BC¹⁰⁺ at a bond length of 0.4, 3sσ state: a lower bound for an excited state, by cutting at its nodes

An electron moves around two fixed nuclei on the z axis: A, of charge 6, at z = −0.2, and B, of charge 5, at z = 0.2. Its distances are a from A and b from B. In atomic units, without the constant Coulomb energy between A and B,
  H = −∇²/2 + V, with V = −6/a − 5/b.
Use the prolate spheroidal coordinates λ = 5(a + b)/2 and μ = 5(a − b)/2, and let p = λ² − μ², so that λ ≥ 1, −1 ≤ μ ≤ 1 and V = 5μ/p − 55λ/p. The eigenfunctions with angular momentum 0 about the axis can be taken to be a function of λ times a function of μ. E is the energy of the one with two nodes in λ and no nodes in μ, named here by its united-atom limit. Numerically, E ≈ −5.29099 (computed). The task is to prove E ≥ −5.294 without a basis set.

On functions of λ and μ, 0.08p(H + 5.294) acts as the sum of
  L = −(λ² − 1)∂²/∂λ² − 2λ∂/∂λ + 0.42352λ² − 4.4λ and
  M = −(1 − μ²)∂²/∂μ² + 2μ∂/∂μ + 0.4μ − 0.42352μ².
Let F be L's eigenvalue with two nodes, and G be M's with no nodes. If −5.294 is replaced by a higher energy, F + G falls, because p > 0, and it vanishes at E. So the claim is that F + G ≥ 0. Numerically F ≈ 0.17757 and G ≈ −0.17285, so the two lower bounds can afford to lose 0.00472 between them.

To bound an eigenvalue with n nodes, cut the range at any n points. Vanishing there is n conditions, so by the min–max principle the eigenvalue is at least the lowest of the pieces' own lowest eigenvalues, for functions that vanish at the cuts. Nothing is lost if the cuts are at the true nodes. By Barta's inequality, a piece's lowest eigenvalue is at least the infimum of w = Lφ/φ, or Mφ/φ, for any smooth φ that is positive inside it. Take φ to be exp(−S) times a factor that vanishes at the cuts, with separate coefficients in S on each piece. Each round works on one variable, and first tries moving its cuts, if any are free to move. If there are none, or that wins back too little of the loss, it adds a term instead. The terms to try are drawn at random from a short list, with some constants sized from the computed mean of λ on its outermost piece. They are judged by the total over the pieces, since moving the cuts can share out a gain. Optimized values are only computed. The losses come from the printed numbers, as does the final percentage, which is rounded up.

A hydrogen-like 3s orbital with this energy has its radial nodes at r ≈ 0.195 and 0.727. At that distance from the axis in the midplane, λ = √(1 + 25r²), so first cut at λ = 1.4 and 3.8. With only λ in S, some piece has no bound (computed), so include ln(λ) too.
On 1 ≤ λ ≤ 1.4, with φ = (1.4 − λ) exp(−αλ − β ln(λ)),
  w = −β(λ² − 1)/λ² + 2β + (2α − 4.4)λ + 0.42352λ² − 2β(λ² − 1)/(λ(1.4 − λ)) − 2α(λ² − 1)/(1.4 − λ) + 2λ/(1.4 − λ) − (β/λ + α)²(λ² − 1).
The best choice is α ≈ 1.58 and β ≈ −0.222, for which inf w ≈ 3.7.
On 1.4 ≤ λ ≤ 3.8, with φ = (3.8 − λ)(λ − 1.4) exp(−αλ − β ln(λ)),
  w = −β(λ² − 1)/λ² + 2β + (2α − 4.4)λ + 0.42352λ² + 2β(5.2 − 2λ)(λ² − 1)/(λ(3.8 − λ)(λ − 1.4)) − (2 + 10.4λ − 6λ²)/((3.8 − λ)(λ − 1.4)) + 2α(5.2 − 2λ)(λ² − 1)/((3.8 − λ)(λ − 1.4)) − (β/λ + α)²(λ² − 1).
The best choice is α ≈ 0.3158 and β ≈ 1.017, for which inf w ≈ −0.6.
On λ ≥ 3.8, with φ = (λ − 3.8) exp(−αλ − β ln(λ)),
  w = −β(λ² − 1)/λ² + 2β + (2α − 4.4)λ + 0.42352λ² + 2β(λ² − 1)/(λ(λ − 3.8)) + 2α(λ² − 1)/(λ − 3.8) − 2λ/(λ − 3.8) − (β/λ + α)²(λ² − 1).
The best choice is α ≈ 0.650 and β ≈ −1.36, for which inf w ≈ −3.0.

μ needs no cut.
On −1 ≤ μ ≤ 1, with φ = exp(−αμ),
  w = −α²(1 − μ²) + (0.4 − 2α)μ − 0.42352μ².
The best choice is α ≈ 0.200, for which inf w ≈ −0.424.

Round 1. The bounds lose 3.2 on F and 0.25 on G, so work on F. The lowest piece is λ ≥ 3.8. A piece's level rises as it shrinks, so adjust the cuts numerically, towards equal bounds. Rounded, the new cuts are at λ = 1.758 and 4.643, and inf w on the pieces is 0.063, 0.061 and 0.061.

Round 2. The bounds lose 0.12 on F and 0.25 on G, so work on G. The best S is about 0.2μ, for which w is −0.35, −0.14, −0.04, −0.10 and −0.29 at μ = −0.9, −0.5, 0, 0.4 and 0.8. Try another term in S:
  term | inf w
  ln(2 − μ) | −0.219
  μ⁴ | −0.273
  1/(2 − μ) | −0.256
Keep ln(2 − μ), so that S = αμ + β ln(2 − μ).

Round 3. The bounds lose 0.12 on F and 0.046 on G, so work on F. An attempt to move the cuts gains little. The piece whose bound is furthest below its own computed level is λ ≥ 4.643, where the best S is about 0.6507λ − 1.64 ln(λ), for which w is 16.69, 0.90, 0.07, 1.24 and 4.40 at λ = 4.8, 5.8, 7.7, 12.5 and 22.1. Try another term in S:
  term | inf w on each piece
  1/(10 + λ) | 0.077, 0.083, 0.380
  λ² | 0.077, 0.080, 0.061
  λ³ | 0.077, 0.077, 0.061
  1/λ | 0.075, 0.089, 0.435
  1/(1 + λ) | 0.075, 0.079, 0.422
On the unbounded piece, λ² or λ³ would send w to −∞, so neither is ever used there, and the last entry in such a row is just the old bound.
Keep 1/λ, which has the highest total, so that S = αλ + β ln(λ) + γ/λ.

Round 4. The bounds lose 0.10 on F and 0.046 on G, so work on F. The lowest piece is 1 ≤ λ ≤ 1.758. A piece's level rises as it shrinks, so adjust the cuts numerically, towards equal bounds. Rounded, the new cuts are at λ = 1.74145 and 4.58498, and inf w on the pieces is 0.1722, 0.1722 and 0.1722.

Round 5. The bounds lose 0.0054 on F and 0.046 on G, so work on G. The best S is about 0.4921μ + 0.57 ln(2 − μ), for which w is −0.201, −0.162, −0.185, −0.219 and −0.121 at μ = −0.9, −0.5, 0, 0.4 and 0.8. Try another term in S:
  term | inf w
  ln(2 + μ) | −0.1897
  1/(2 + μ) | −0.1944
  μ³ | −0.1884
  1/(2 − μ) | −0.1856
  μ⁴ | −0.2097
Keep 1/(2 − μ), so that S = αμ + β ln(2 − μ) + γ/(2 − μ).

Round 6. The bounds lose 0.0054 on F and 0.013 on G, so work on G. The best S is about 0.638μ + 1.157 ln(2 − μ) + 0.6/(2 − μ), for which w is −0.179, −0.171, −0.183, −0.179 and −0.138 at μ = −0.9, −0.5, 0, 0.4 and 0.8. Try another term in S:
  term | inf w
  ln(2 + μ) | −0.1779
  1/(2 + μ) | −0.1790
  ln(1 + μ²) | −0.1826
Keep ln(2 + μ), so that S = αμ + β ln(2 − μ) + γ/(2 − μ) + δ ln(2 + μ).

Round 7. The bounds lose 0.0054 on F and 0.0051 on G, so work on F. An attempt to move the cuts gains little. The piece whose bound is furthest below its own computed level is λ ≥ 4.58498, where the best S is about 0.6351λ − 1.055 ln(λ) + 3.53/λ, for which w is 2.4074, 0.1825, 0.1811, 0.2469 and 2.3094 at λ = 4.7, 5.7, 7.7, 12.5 and 22. Try another term in S:
  term | inf w on each piece
  ln(1 + λ) | 0.1741, 0.1730, 0.1827
  λ² | 0.1743, 0.1728, 0.1722
  ln(10 + λ) | 0.1743, 0.1728, 0.1774
Keep ln(1 + λ), which has the highest total, so that S = αλ + β ln(λ) + γ/λ + δ ln(1 + λ).

Round 8. The bounds lose 0.0046 on F and 0.0051 on G, so work on G. The best S is about 0.50297μ + 0.8478 ln(2 − μ) + 0.4/(2 − μ) + 0.066 ln(2 + μ), for which w is −0.1728, −0.1748, −0.1734, −0.1777 and −0.1593 at μ = −0.9, −0.5, 0, 0.4 and 0.8. Try another term in S:
  term | inf w
  ln(1 + μ²) | −0.17491
  μ³ | −0.17497
  1/(2 + μ) | −0.17513
  μ⁶ | −0.17662
  μ⁴ | −0.17372
Keep μ⁴, so that S = αμ + β ln(2 − μ) + γ/(2 − μ) + δ ln(2 + μ) + ημ⁴.

Round 9. The bounds lose 0.0046 on F and 0.00087 on G, so work on F. The lowest piece is 1.74145 ≤ λ ≤ 4.58498. A piece's level rises as it shrinks, so adjust the cuts numerically, towards equal bounds. Rounded, the new cuts are at λ = 1.74112 and 4.58351, and inf w on the pieces is 0.17605, 0.17606 and 0.17608.

The bounds are now about 0.17605 and −0.17372, whose sum is safely positive. So it is enough to prove F ≥ 0.175 and G ≥ −0.175. On each piece, try subsets of the terms, and keep the fewest that leave room for rounding. Round their coefficients one at a time, optimizing the rest again. With these rounded coefficients, each piece's inequality is one for a polynomial on an interval, and is proved by Bernstein subdivision:
  1 ≤ λ ≤ 1.74112: φ = (1.74112 − λ) exp(−S) with S = 1.535λ + 1.572 ln(λ) + 0.38/λ − 4 ln(1 + λ) gives w ≥ 0.175
  1.74112 ≤ λ ≤ 4.58351: φ = (4.58351 − λ)(λ − 1.74112) exp(−S) with S = 0.65138λ − 0.0194 ln(λ) − 0.37 ln(1 + λ) gives w ≥ 0.175
  λ ≥ 4.58351: φ = (λ − 4.58351) exp(−S) with S = 0.65067λ + 8.576 ln(λ) + 10.46/λ − 10 ln(1 + λ) gives w ≥ 0.175
  −1 ≤ μ ≤ 1: φ = exp(−S) with S = 0.344μ + 0.49 ln(2 − μ) + 0.14/(2 − μ) + 0.16 ln(2 + μ) + 0.007μ⁴ gives w ≥ −0.175
Hence F + G ≥ 0, and E ≥ −5.294, which is within 0.057% of the computed E.